Exactly solvable pieces for the spin-5/2 Heisenberg model on the frustrated bilayer triangular lattice, J = (−1, 3/4, 1/2)

Spins 5/2 sit on the infinite frustrated bilayer triangular lattice. Its 2D cell has two sites (A1, A2), and A1(1,0) is A1 shifted by (1,0) cells. Each cell's 13 bonds form three symmetry classes:
class 1, J₁ = −1: A1–A1(1,0), A1–A1(0,1), A1–A1(1,−1), A2–A2(1,0), A2–A2(0,1), A2–A2(1,−1) (in a layer, making separate nets)
class 2, J₂ = 3/4: A1–A2 (rungs, making dimers)
class 3, J₃ = 1/2: A1–A2(1,0), A1–A2(−1,0), A1–A2(0,1), A1–A2(0,−1), A1–A2(1,−1), A1–A2(−1,1) (diagonals between the layers, making a connected net)
H = Σ J Sᵢ·Sⱼ counts each bond once, with ħ = 1. Bound the ground-state energy per site, e.

Decimal bounds are rounded outwards (lower ones down, upper ones up). Gaps and percentages come from the printed numbers.

Let cₖ be the mean of ⟨S·S⟩ over class k. The classes have 3, 1/2 and 3 bonds per site, so e = −3c₁ + (3/8)c₂ + (3/2)c₃. An operator inequality on a small piece, averaged over its symmetry copies, constrains c₁, c₂ and c₃ in any state. Minimizing e under such constraints gives a lower bound. A piece's sites are numbered as listed, and a sum of spins shares its letter with its quantum number.

Single bonds allow −35/4 ≤ c₁, c₂, c₃ ≤ 25/4, so e ≥ −1125/32, with the optimum c = (25/4, −35/4, −35/4).

Stars.
(a) On the three-arm star {A1, A2, A2(1,0), A2(−1,0)}, K = S₂+S₃+S₄ and T = S₁+K give S₁·K = (1/2)T(T+1) − (1/2)K(K+1) − 35/8, with minimum −85/4 at (K, T) = (15/2, 5) (next −75/4 at (13/2, 4), then −65/4 at (11/2, 3)). Its bonds 1–2 (class 2) and 1–3, 1–4 (class 3) give c₂ + 2c₃ ≥ −85/4, which the last optimum's −105/4 violates.
(b) On the seven-arm star {A1, A2, A2(1,0), A2(−1,0), A2(0,1), A2(0,−1), A2(1,−1), A2(−1,1)}, K = S₂+…+S₈ and T = S₁+K give S₁·K = (1/2)T(T+1) − (1/2)K(K+1) − 35/8, with minimum −185/4 at (K, T) = (35/2, 15) (next −175/4 at (33/2, 14), then −165/4 at (31/2, 13)). Its bonds 1–2 (class 2) and 1–3, 1–4, 1–5, 1–6, 1–7, 1–8 (class 3) give c₂ + 6c₃ ≥ −185/4, which the last optimum's −245/4 violates.
By c₁ ≤ 25/4, (a) and (b), e = 3(−c₁) + (3/16)(c₂ + 2c₃) + (3/16)(c₂ + 6c₃) ≥ −75/4 − 255/64 − 555/64 = −1005/32, now at c = (25/4, −35/4, −25/4).

Simplices.
(c) On the tetrahedron {A1, A2, A1(0,1), A2(1,0)}, T = S₁+S₂+S₃+S₄ gives S₁·S₂ + S₁·S₃ + S₁·S₄ + S₂·S₃ + S₂·S₄ + S₃·S₄ = (1/2)T(T+1) − 35/2, with minimum −35/2 at T = 0 (next −33/2 at 1, then −29/2 at 2). Its bonds 1–3, 2–4 (class 1), 1–2 (class 2) and 1–4, 2–3, 3–4 (class 3) give 2c₁ + c₂ + 3c₃ ≥ −35/2, which the last optimum's −15 satisfies.
They gain nothing, as c = (25/4, −35/4, −25/4) still satisfies all 6 inequalities kept for these pieces. The others aren't listed here.

Complete multipartite pieces.
(d) On the complete bipartite graph of 2 + 3 sites {A1, A1(1,0), A2, A2(0,1), A2(1,−1)}, K = S₁+S₂, L = S₃+S₄+S₅ and T = K+L give K·L = (1/2)T(T+1) − (1/2)L(L+1) − (1/2)K(K+1), with minimum −85/2 at (K, L, T) = (5, 15/2, 5/2) (next −39 at (5, 15/2, 7/2)). Its bonds 1–3 (class 2) and 1–4, 1–5, 2–3, 2–4, 2–5 (class 3) give c₂ + 5c₃ ≥ −85/2, which the last optimum's −40 satisfies.
They gain nothing, as c = (25/4, −35/4, −25/4) still satisfies all 36 inequalities kept for these pieces. The others aren't listed here.

Pieces with weighted inner bonds gain nothing, as c = (25/4, −35/4, −25/4) still satisfies all 4688 inequalities kept for these pieces, which aren't listed here.

Trial states give upper bounds.
Put A2 down and A1 up in every cell. Then 0 of 6, 1 of 1 and 6 of 6 bonds are antiparallel, so c = (25/4, −25/4, −25/4) and e ≤ −975/32 = −30.46875.
On each antiparallel bond, with i up and j down, now apply exp(−2iθ SˣᵢSʸⱼ), and write s = sin θ, u = cos θ. These gates commute, and a partner of spin S shortens a site's mean spin by u^(2S). Summing 2S over a site's partners gives m = 35. With g = uᵐ⁻¹, a gated bond's ⟨S·S⟩ is multiplied by gᵢgⱼ + s(gᵢ + gⱼ), and any other's by u^(2S) for each partner that its ends don't share:
  c₁ = (25/4)u³⁰
  c₂ = −(25/4)u⁶⁸ − (25/2)su³⁴
  c₃ = −(25/4)u⁶⁸ − (25/2)su³⁴
At s = 0.02, c ≈ (6.2126, −6.4139, −6.4139) and e ≤ −30.6638.

Each row keeps the pieces above it, except in the last column. Gaps run from the exact fractions above to the −30.6638 of the gated state, relative to its magnitude.
pieces added | inequalities kept for these pieces (the strongest for each left side) | e ≥ | gap | e ≥ from these and single bonds
single bonds | 6 | −35.1563 | 15% | −35.1563
stars | 13 | −31.4063 | 2.4% | −31.4063
simplices | 6 | −31.4063 | 2.4% | −33.2813
complete multipartite pieces | 36 | −31.4063 | 2.4% | −31.8750
pieces with weighted inner bonds | 4688 | −31.4063 | 2.4% | −31.4063
The last column also rests on:
  2c₂ + 6c₃ ≥ −55, from equal weights on the complete bipartite graph of 2 + 4 sites {A1, A1(1,0), A2, A2(1,0), A2(0,1), A2(1,−1)}
  3c₁ + 2c₂ + 12c₃ ≥ −295/4, from weights 2 (1–2, 1–3, 1–4, 1–5, 1–6, 1–7, 1–8) and 1 (3–4, 5–6, 7–8) on the 8-site piece {A1, A2(0,1), A2, A2(−1,1), A2(1,0), A2(1,−1), A2(−1,0), A2(0,−1)}
  for simplices, e = (15/4)(−c₁) + (3/8)c₃ + (3/8)(2c₁ + c₂ + 3c₃) ≥ −375/16 − 105/32 − 105/16 = −1065/32
  for complete multipartite pieces, e = 3(−c₁) + (3/16)(c₂ + 5c₃) + (3/32)(2c₂ + 6c₃) ≥ −75/4 − 255/32 − 165/32 = −255/8
  for pieces with weighted inner bonds, e = (27/8)(−c₁) + (1/8)c₂ + (1/8)(3c₁ + 2c₂ + 12c₃) ≥ −675/32 − 35/32 − 295/32 = −1005/32
Of the inequalities kept in all rows together, 4737 aren't printed above, as no bound in the table needs them.

So −31.4063 ≤ e ≤ −30.6638. The gated state leaves slack 0.0374 in c₁ ≤ 25/4, 2.0083 in (a) and 1.3527 in (b). Multiplied by 3, 3/16 and 3/16, that is 15%, 51% and 34% of the gap of 0.7425. With e ≤ −30.6638, single bonds and the lettered inequalities force c₁ ≥ 6.002; c₂ ≤ −2.810; −7.240 ≤ c₃ ≤ −5.755.

Varying J₂ alone also uses:
  6c₃ ≥ −40, from equal weights on the six-arm star {A1, A2(1,0), A2(−1,0), A2(0,1), A2(0,−1), A2(1,−1), A2(−1,1)}
The bound is then a broken line:
J₂ | optimal c | e ≥
0 to 1/2 | (25/4, −25/4, −20/3) | −115/4 − (25/8)J₂
1/2 to 2 | (25/4, −35/4, −25/4) | −225/8 − (35/8)J₂